Lower bounds from smaller clusters, for charges (−4, +3, +3, −2) of masses (5, 2, 2, 1)

Four point charges move in continuous three-dimensional space, with H = Σ pᵢ²/2mᵢ + Σᵢ<ⱼ qᵢqⱼ/rᵢⱼ and ħ = 1. Particles 1 to 4 have charges −4, +3, +3, −2 and masses 5, 2, 2, 1. E is the bottom of the spectrum, at zero total momentum, with identical particles symmetric in space. Labels such as 12 name groups of particles. Bound E by splitting H.

Bounds are rounded outwards (lower ones down, upper ones up). Gaps, and percentages of them, come from the printed numbers.

If H is split into pieces, E is at least the sum of their ground energies. An attraction −g/r with kinetic energy νk²/2, where the momentum k is conjugate to the separation, has the ground energy −g²/(2ν). An isolated pair has ν = 1/mᵢ + 1/mⱼ:
attracting pairs | g | ν | energy alone
12, 13 | 12 | 0.7 | −720/7
24, 34 | 6 | 1.5 | −12

Drop the repulsions (14, 23) and divide each particle's kinetic energy equally among its attractions. Rounded down, the pairs get ν₁₂ = ν₁₃ = 0.35; ν₂₄ = ν₃₄ = 0.75, so E ≥ −½[2 × 144/0.35 + 2 × 36/0.75] ≥ −459.43. Better, particle 1 gives 0.5 to 12 and 0.5 to 13; 2 gives all to 12; 3 gives all to 13; 4 gives 0.5 to 24 and 0.5 to 34. Then ν₁₂ = ν₁₃ = 0.6; ν₂₄ = ν₃₄ = 0.5, and E ≥ −½[2 × 144/0.6 + 2 × 36/0.5] = −312.00.

At zero total momentum p₁ can be eliminated, and any combination Σcₙpₙ with cⱼ − cᵢ = 1 (and c₁ = 0) is conjugate to the separation of i and j. A semidefinite program picks
k₁₂ = p₂ + 0.156p₃ + 0.341p₄, ν₁₂ = 0.667
k₁₃ = 0.156p₂ + p₃ + 0.341p₄, ν₁₃ = 0.667
k₂₄ = −0.144p₂ + 0.041p₃ + 0.856p₄, ν₂₄ = 0.712
k₃₄ = 0.041p₂ − 0.144p₃ + 0.856p₄, ν₃₄ = 0.712
To three decimals, Σνk² is 0.699p₂² + 0.699p₃² + 1.199p₄² + 0.399p₂·p₃ + 0.4p₂·p₄ + 0.4p₃·p₄, and twice the kinetic energy is 0.7p₂² + 0.7p₃² + 1.2p₄² + 0.4p₂·p₃ + 0.4p₂·p₄ + 0.4p₃·p₄. Unrounded, the latter minus the former is positive semidefinite. So E ≥ −½[2 × 144/0.667 + 2 × 36/0.712] ≥ −266.46.

A triple can also keep part of a repulsion. Each takes a positive part of the kinetic form, which fixes its three ν (rounded here, with their shares of the isolated values; the rest of each is spent in triples that lack that pair). Its energy is at least inf (hφ)/φ for its Hamiltonian h and any φ > 0 (Barta). Here log φ is a polynomial of 255 terms in compactified distances, and Bernstein expansions verify the infimum. With optimized shares:
123: potential −9.72/r₁₂ − 9.72/r₁₃ + 9/r₂₃, with ν₁₂ = 0.5381 (77%), ν₁₃ = 0.5381 (77%), ν₂₃ = 0.6559 (66%). Its pair 12 alone would have −87.79, and the triple is above −96.372.
124 (and likewise 134): potential −2.28/r₁₂ − 6/r₂₄ + 4/r₁₄, with ν₁₂ = 0.1611 (23%), ν₂₄ = 0.8918 (59%), ν₁₄ = 0.4720 (39%). Its pair 24 alone would have −20.18, and the triple is above −20.304.
No attraction goes to 234. So E ≥ −96.372 − 2 × 20.304 ≥ −136.98.

From above, 200 correlated Gaussians give E ≤ −132.50, in ball arithmetic. Relative to that energy:
pieces | E ≥ | gap | seconds
pairs, equal shares | −459.43 | 247% | –
pairs, tuned shares | −312.00 | 135% | –
pairs, mixed momenta | −266.46 | 101% | 0.04
triples | −136.98 | 3.4% | 54
Thus −136.98 ≤ E ≤ −132.50, from the row for triples. Triples close 97% of the gap that pairs leave.

The rest is uncertified. The triples' own trial energies add up to −136.29, so up to about 15% of their gap comes from bounding them, and the rest from the splitting. With the repulsions dropped, the best triples would give about −263. In the Gaussian state the repulsion is 23.7 (14) and 62.6 (23), or 64% of the pairs' gap of 133.96. Each triple's mean in that state exceeds its bound. The last column is the loss, relative to |E|, of the best splitting without that triple and its copies.
triple | mean | excess, over all copies | loss without it
123 | −95.039 | 1.333 | 57%
124 (×2) | −18.731 | 3.146 | 29%

The relaxations' optimal ⟨1/r⟩, beside the Gaussian state's:
pairs | coupling | pairs' optimum | triples' optimum | Gaussians
12, 13 | −12 | 18.0 | 13 | 13.1
14 | +8 | dropped | 3.1 | 2.96
23 | +9 | dropped | 6.2 | 6.95
24, 34 | −6 | 8.43 | 3.9 | 3.09